Casimir inequalities for the spin-(½, ½, 1, ½) Heisenberg four-leg tube

Each cell n ∈ ℤ has spins aₙ, bₙ, cₙ and dₙ of lengths ½, ½, 1 and ½ (ħ = 1), and

H = Σₙ [−2 (aₙ·aₙ₊₁ + bₙ·bₙ₊₁ + cₙ·cₙ₊₁ + dₙ·dₙ₊₁) + aₙ·bₙ + aₙ·cₙ + bₙ·dₙ + cₙ·dₙ].

Bound the ground-state energy per cell, e, in exact rationals by adding angular momenta.

Bounds and percentage ranges are rounded outwards (lower ends down, upper ends up). The gap and percentages come from the printed bounds.

Averaged over n, let x = ⟨aₙ·aₙ₊₁ + dₙ·dₙ₊₁⟩/2, y = ⟨bₙ·bₙ₊₁⟩, z = ⟨cₙ·cₙ₊₁⟩, u = ⟨aₙ·bₙ + bₙ·dₙ⟩/2 and v = ⟨aₙ·cₙ + cₙ·dₙ⟩/2, so that e = −4x − 2y − 2z + 2u + 2v. A block here is two groups of spins, with one coupling inside each and one between them. The pairs in a group of total length A add up to [A(A + 1) − Σs(s + 1)]/2, and groups of lengths A ≥ B have a scalar product in [−B(A + 1), AB]. A block's lowest level, averaged over its images under the lattice's symmetries, is a linear inequality on the means, and a linear program combines these.

Single bonds give x ≤ 1/4, y ≤ 1/4, z ≤ 1, u ≥ −3/4 and v ≥ −1, so e ≥ −1 − 1/2 − 2 − 3/2 − 2 = −7.

Blocks of three spins:
- a₁·(b₁ + c₁) ≥ −½×(3/2 + 1), so u + v ≥ −5/4 (the last optimum had −7/4).
Then e = −4x − 2y − 2z + 2(u + v) ≥ −1 − 1/2 − 2 − 5/2 = −6. An optimal point is x = 1/4, y = 1/4, z = 1, u = −1/2, v = −3/4. Such blocks of four, five or six gain nothing in x, y, z, u and v alone.

All two-group blocks of up to six among nine consecutive spins (ordered a₁, b₁, c₁, d₁, a₂, …), with 18 unknowns, stay at −6.

From above, take products of blocks in which two groups at full length are coupled to their least total spin. The projection theorem gives the moments, and a bond between blocks has their product. Periods of 1 and 2 cells were searched.
- Single spins, repeated every cell: point a₁, d₁ up and b₁, c₁ down. Then x = 1/4, y = 1/4, z = 1, u = −1/4 and v = −1/2, so e ≤ −5.
- Pairs: nothing lower was found.
- Up to four spins: nothing lower was found.

Numerically, weighted clusters of 11 spins certify e ≥ −5.475 (0.7 s for the best cluster tried), and a matrix-product state of bond dimension 32 certifies e ≤ −5.355 (0.9 s). The gap between the rational bounds −6 and −5 is 1.00, about 19% of |e| ≈ 5.355. By the numerical bounds, the rational lower bound's own error is 52 to 65% of that gap.

The matrix-product state has x = 0.234, y = 0.235, z = 0.964, u = −0.351 and v = −0.660 (uncertified). Its excess over −6 is the sum of each inequality's slack times its multiplier:

inequality | slack | multiplier | product
x ≤ 1/4 | 0.016 | 4 | 0.064
y ≤ 1/4 | 0.015 | 2 | 0.030
z ≤ 1 | 0.036 | 2 | 0.072
u + v ≥ −5/4 | 0.239 | 2 | 0.478

These products, from the rounded means, add up to 0.644.